Critical couplings of the finite-range well 1 − r⁶, from Birman–Schwinger traces

In the continuum in three dimensions, H = −∇² − g v(r) (ħ = 1, mass ½), with v(r) = 1 − r⁶ for r < 1 and v = 0 beyond. Bound states with ℓ = 3 appear at couplings g₁ < g₂ < …. Bound the first two from the sums Tₙ = Σⱼ gⱼ⁻ⁿ, then repeat for ℓ = 4 and for ℓ = 5.

Bounds are rounded outwards (lower ones down, upper ones up). Percentages come from the printed numbers.

At zero energy the radial function is r³f, with f″ + 8f′/r = −g v f and f(0) = 1. It joins 1/r⁴ at r = 1 when the Jost function D(g) = f(1) + f′(1)/7 vanishes. In f = Σ(−g)ⁿfₙ, with f₀ = 1, the step from v fₙ to fₙ₊₁ turns r^p into r^(p+2)/((p + 2)(p + 9)). With D = Σ(−g)ⁿdₙ, so that dₙ₊₁ = ∫₀¹ r v fₙ dr/7:

v f₀ = 1 − r⁶
f₁ = r²/18 − r⁸/120
d₁ = 1/14 − 1/56 = 3/56 ≈ 0.05357143
v f₁ = r²/18 − 23r⁸/360 + r¹⁴/120
f₂ = r⁴/792 − 23r¹⁰/61200 + r¹⁶/44160
d₂ = 1/504 − 23/25200 + 1/13440 = 11/9600 ≈ 0.001145833
d₃ ≈ 0.00001358486, d₄ ≈ 1.033138×10⁻⁷, d₅ ≈ 5.489169×10⁻¹⁰, d₆ ≈ 2.156579×10⁻¹²

Decimals are shown rounded, and later steps use unrounded values. D is the determinant Π(1 − g/gⱼ) of a positive kernel, so T₁ = d₁, T₂ = d₁T₁ − 2d₂, and so on by Newton's identities:

T₂ = 9/3136 − 11/4800 = 17/29400 ≈ 0.0005782313
T₃ = 17/548800 − 11/179200 + 848101/20809958400 = 8243/796631220 ≈ 0.00001034732
T₄ ≈ 5.543208×10⁻⁷ − 6.625567×10⁻⁷ + 7.277603×10⁻⁷ − 4.132553×10⁻⁷ ≈ 2.062691×10⁻⁷
T₅ ≈ 4.258928×10⁻⁹, T₆ ≈ 8.910125×10⁻¹¹

Positivity means Tₙ^(−1/n) < g₁ < Tₙ₋₁/Tₙ. By Bonferroni's inequalities, the first zero of D cut off at order n is a lower bound for odd n and an upper one for even n. A validated node count gives 47.3689 < g₁ < 47.3690, and brackets give each printed bound's relative error, from the middle of that interval.

n | Tₙ^(−1/n) | Tₙ₋₁/Tₙ | zero at order n
1 | 18.6 (61%) | none | 18.6 (61%)
2 | 41.5 (12%) | 92.7 (96%) | none
3 | 45.8 (3.3%) | 55.9 (18%) | 32.6 (31%)
4 | 46.92 (0.95%) | 50.2 (6.0%) | none
5 | 47.22 (0.31%) | 48.5 (2.4%) | 44.1 (6.9%)
6 | 47.317 (0.11%) | 47.80 (0.91%) | 48.4 (2.2%)

Four traces also define a 2×2 Ritz problem, (T₁ − gT₂)(T₃ − gT₄) = (T₂ − gT₃)², or g² − 415.1850g + 18024.13 = 0. Its roots G₁ ≈ 49.2558 and G₂ ≈ 365.93 give g₁ ≤ 49.3, 1.5 times closer than T₃/T₄, and g₂ ≤ 366. Taking G₂⁻⁴ ≈ 5.58×10⁻¹¹ out of T₄ raises that trace's bound from 46.9236 to g₁ ≥ 46.9267, which removes 0.70% of its error. Taking G₁⁻³ ≈ 8.3681×10⁻⁶ out of T₃ gives g₂ ≥ 79, which is 28% below the node count's g₂ ≈ 110.04.

For ℓ = 4, the divisor is (p + 2)(p + 11) and D = f(1) + f′(1)/9:
v f₀ = 1 − r⁶
f₁ = r²/22 − r⁸/136
d₁ = 1/18 − 1/72 = 1/24 ≈ 0.04166667
v f₁ = r²/22 − 79r⁸/1496 + r¹⁴/136
f₂ = r⁴/1144 − 79r¹⁰/284240 + r¹⁶/54400
d₂ = 1/792 − 79/134640 + 1/19584 = 87/119680 ≈ 0.0007269385
d₃ ≈ 7.264305×10⁻⁶, d₄ ≈ 4.769071×10⁻⁸
T₂ = 1/576 − 87/59840 = 19/67320 ≈ 0.0002822341
T₃ = 19/1615680 − 29/957440 + 231919/10641945600 = 37/11337300 ≈ 3.263564×10⁻⁶
T₄ ≈ 1.35981818×10⁻⁷ − 2.05166838×10⁻⁷ + 3.02679354×10⁻⁷ − 1.90762848×10⁻⁷ ≈ 4.273149×10⁻⁸
Then g² − 609.7404g + 39963.33 = 0, so 69.5 ≤ g₁ ≤ 74.7 and, from T₃, 105 ≤ g₂ ≤ 536.

For ℓ = 5, the divisor is (p + 2)(p + 13) and D = f(1) + f′(1)/11:
v f₀ = 1 − r⁶
f₁ = r²/26 − r⁸/152
d₁ = 1/22 − 1/88 = 3/88 ≈ 0.03409091
v f₁ = r²/26 − 89r⁸/1976 + r¹⁴/152
f₂ = r⁴/1560 − 89r¹⁰/414960 + r¹⁶/65664
d₂ = 1/1144 − 89/217360 + 1/26752 = 873/1738880 ≈ 0.0005020473
d₃ ≈ 4.333871×10⁻⁶, d₄ ≈ 2.501807×10⁻⁸
T₂ = 9/7744 − 873/869440 = 189/1195480 ≈ 0.0001580955
T₃ = 567/105202240 − 2619/153021440 + 102551/7887559680 = 4757/3728104380 ≈ 1.275984×10⁻⁶
T₄ ≈ 4.349944×10⁻⁸ − 7.937141×10⁻⁸ + 1.4774560×10⁻⁷ − 1.0007229×10⁻⁷ ≈ 1.180134×10⁻⁸
Then g² − 844.2214g + 77882.42 = 0, so 95.9 ≤ g₁ ≤ 105.5 and, from T₃, 133 ≤ g₂ ≤ 739.

In these two cases node counts give g₁ ≈ 70.647 and 98.140, and g₂ ≈ 145.57 and 185.29, so g₂/g₁ goes from 2.32 to 2.06 and 1.89. Bargmann's 1/T₁ now falls short of g₁ by 66% and 70%, and T₂^(−1/2) by 16% and 19%. These intervals don't order the second ℓ = 3 level and the first ℓ = 5 level, which the node count puts at g ≈ 110.04 and 98.140.